Thermal correlation of the spin-½ XYZ model on the triangular lattice at T = 25

The infinite triangular lattice has a site at each integer (x,y). Bonds join sites that differ by (1,0), (0,1) or (1,−1). Each site has Pauli matrices X, Y, Z, and H is the sum of −XᵢXⱼ − 2 YᵢYⱼ − 4 ZᵢZⱼ over bonds. Bound ⟨Z₁Z₂⟩, where spin 1 is on the site at (0,0) and spin 2 is on the site at (1,0), in any equilibrium state at temperature T = 25 that has all of H's symmetries.

Bounds are rounded outwards (lower ones down, upper ones up), unless marked "about". Gaps come from the printed numbers.

In equilibrium no local operator a can lower the free energy, which gives the energy–entropy balance ⟨a†[H,a]⟩/T ≥ ⟨a†a⟩ ln(⟨a†a⟩/⟨aa†⟩). The right side is convex, and so at least its tangent (1 + t)⟨a†a⟩ − c⟨aa†⟩ whenever c ≥ eᵗ.

Number the nearby sites 3 = (−1,0), 4 = (0,1), 5 = (0,−1), 6 = (1,−1), 7 = (−1,1), 8 = (2,0), 9 = (1,1), 10 = (2,−1). Then [H, X₁] = 4iZ₁Y₂ + 4iZ₁Y₃ − 8iY₁Z₂ − 8iY₁Z₃ + 4iZ₁Y₄ + 4iZ₁Y₅ − 8iY₁Z₄ − 8iY₁Z₅ + 4iZ₁Y₆ + 4iZ₁Y₇ − 8iY₁Z₆ − 8iY₁Z₇ and [H, Z₁] = 2iY₁X₂ + 2iY₁X₃ − 4iX₁Y₂ − 4iX₁Y₃ + 2iY₁X₄ + 2iY₁X₅ − 4iX₁Y₄ − 4iX₁Y₅ + 2iY₁X₆ + 2iY₁X₇ − 4iX₁Y₆ − 4iX₁Y₇, and so on. Symmetry, with complex conjugation, reduces the averages needed below to m₁ = ⟨Z₁Z₂⟩, m₂ = ⟨X₁X₂⟩, m₃ = ⟨Y₁Y₂⟩, m₄ = ⟨Z₂Z₃⟩, m₅ = ⟨Z₂Z₅⟩, m₆ = ⟨Y₂Y₃⟩, m₇ = ⟨Y₂Y₅⟩, m₈ = ⟨X₂X₃⟩ and m₉ = ⟨X₂X₅⟩. Each inequality is scaled to whole numbers.

For a lower bound:
a = X₁X₂ − Y₁Y₂ has ⟨a†a⟩ = 2 + 2m₁, ⟨aa†⟩ = 2 + 2m₁ and ⟨a†[H,a]⟩ = 224m₁ + 20m₂ + 40m₃ + 32m₄ + 64m₅, and with t = 0, c = 1 gives 56m₁ + 5m₂ + 10m₃ + 8m₄ + 16m₅ ≥ 0.
a = X₁X₂ + Y₁Y₂ + Z₁Z₂ has ⟨a†a⟩ = 3 − 2m₁ − 2m₂ − 2m₃, ⟨aa†⟩ = 3 − 2m₁ − 2m₂ − 2m₃ and ⟨a†[H,a]⟩ = 96m₁ + 24m₂ + 48m₃ − 32m₄ − 64m₅ − 16m₆ − 32m₇ − 8m₈ − 16m₉, and with t = 0, c = 1 gives 12m₁ + 3m₂ + 6m₃ − 4m₄ − 8m₅ − 2m₆ − 4m₇ − m₈ − 2m₉ ≥ 0.
a = −iY₂ − X₁Z₂ − iY₁ has ⟨a†a⟩ = 3 − 2m₁ + 2m₂ + 2m₃, ⟨aa†⟩ = 3 + 2m₁ − 2m₂ + 2m₃ and ⟨a†[H,a]⟩ = −12 + 108m₁ + 28m₂ + 28m₃ − 16m₄ − 32m₅ + 4m₈ + 8m₉, and with t = 1/4, c = 9/7 gives −261 + 6574m₁ − 2766m₂ + 834m₃ − 448m₄ − 896m₅ + 112m₈ + 224m₉ ≥ 0.
a = X₂ + X₁ + iY₁Z₂ + iZ₁Y₂ has ⟨a†a⟩ = 4 − 4m₁ + 4m₂ + 4m₃, ⟨aa†⟩ = 4 + 4m₁ + 4m₂ − 4m₃ and ⟨a†[H,a]⟩ = −16 + 112m₁ + 40m₂ + 96m₃ − 32m₄ − 64m₅ + 16m₆ + 32m₇ + 8m₈ + 16m₉, and with t = 1/2, c = 5/3 gives 1 + 643m₁ + 85m₂ − 331m₃ − 48m₄ − 96m₅ + 24m₆ + 48m₇ + 12m₈ + 24m₉ ≥ 0.
Added with weights 209, 173, 1, 12, these make −249 + 28070m₁ − 182m₂ − 10m₃ − 44m₄ − 88m₅ − 58m₆ − 116m₇ + 83m₈ + 166m₉ ≥ 0. As no m exceeds 1 in size, m₁ ≥ −249/14035, about −0.018.

For an upper bound:
a = X₁X₂ + Y₁Y₂ has ⟨a†a⟩ = 2 − 2m₁, ⟨aa†⟩ = 2 − 2m₁ and ⟨a†[H,a]⟩ = 96m₁ + 20m₂ + 40m₃ − 32m₄ − 64m₅, and with t = 0, c = 1 gives 24m₁ + 5m₂ + 10m₃ − 8m₄ − 16m₅ ≥ 0.
a = X₂ + X₁ − iY₁Z₂ − iZ₁Y₂ has ⟨a†a⟩ = 4 + 4m₁ + 4m₂ − 4m₃, ⟨aa†⟩ = 4 − 4m₁ + 4m₂ + 4m₃ and ⟨a†[H,a]⟩ = 16 + 240m₁ + 72m₂ + 32m₃ + 32m₄ + 64m₅ − 16m₆ − 32m₇ + 8m₈ + 16m₉, and with t = 3/2, c = 9/2 gives 54 − 115m₁ + 68m₂ + 183m₃ + 8m₄ + 16m₅ − 4m₆ − 8m₇ + 2m₈ + 4m₉ ≥ 0.
a = X₂ − X₁ + iY₁Z₂ − iZ₁Y₂ has ⟨a†a⟩ = 4 + 4m₁ − 4m₂ + 4m₃, ⟨aa†⟩ = 4 − 4m₁ − 4m₂ − 4m₃ and ⟨a†[H,a]⟩ = 48 + 272m₁ − 24m₂ + 160m₃ + 32m₄ + 64m₅ + 16m₆ + 32m₇ − 8m₈ − 16m₉, and with t = 2, c = 15/2 gives 249 − 389m₁ − 237m₂ − 445m₃ + 16m₄ + 32m₅ + 8m₆ + 16m₇ − 4m₈ − 8m₉ ≥ 0.
a = −iY₂ + X₁Z₂ − iY₁ + Z₁X₂ has ⟨a†a⟩ = 4 + 4m₁ − 4m₂ + 4m₃, ⟨aa†⟩ = 4 − 4m₁ + 4m₂ + 4m₃ and ⟨a†[H,a]⟩ = 24 + 248m₁ + 136m₃ + 32m₄ + 64m₅ + 16m₆ + 32m₇ − 8m₈ − 16m₉, and with t = 2, c = 15/2 gives 237 − 401m₁ + 525m₂ + 293m₃ + 16m₄ + 32m₅ + 8m₆ + 16m₇ − 4m₈ − 8m₉ ≥ 0.
Added with weights 51, 23, 12, 2, these make 4704 − 6891m₁ + 25m₂ − 35m₃ + 20m₆ + 40m₇ − 10m₈ − 20m₉ ≥ 0. As no m exceeds 1 in size, m₁ ≤ 1618/2297, about 0.704.

Imposing this for every a on k connected sites, at 12 equally spaced t up to ±1.1, with stationarity and positive density matrices on k + 1 sites, is a semidefinite program. Gaps are relative to a 14-site cluster's uncertified 0.22.
k | shapes of k sites | unknown averages | m₁ ≥ | m₁ ≤ | gap | time
1 | 1 | 3 | −0.204 | 1.000 | 547% | 0.1 s
2 | 1 | 9 | 0.020 | 0.815 | 361% | 0.2 s
3 | 3 | 123 | 0.069 | 0.664 | 270% | 6 s
The short upper bound above beats the row k = 2, whose grid lacks its t = 0, 3/2 and 2.

At k = 3, the range is [−0.334, 1.000] without the balance inequalities, [0.064, 1.000] with only the negative t, [0.062, 0.664] with only the positive t, and [0.066, 0.771] with four t up to ±0.9. Leaving out stationarity changes neither end by as much as 0.001. At other temperatures, with the t spaced to suit, it is [0.035, 0.059] at T = 100, [0.058, 0.179] at T = 50, [0.058, 1.000] at T = 25/2 and [0.027, 1.000] at T = 25/4.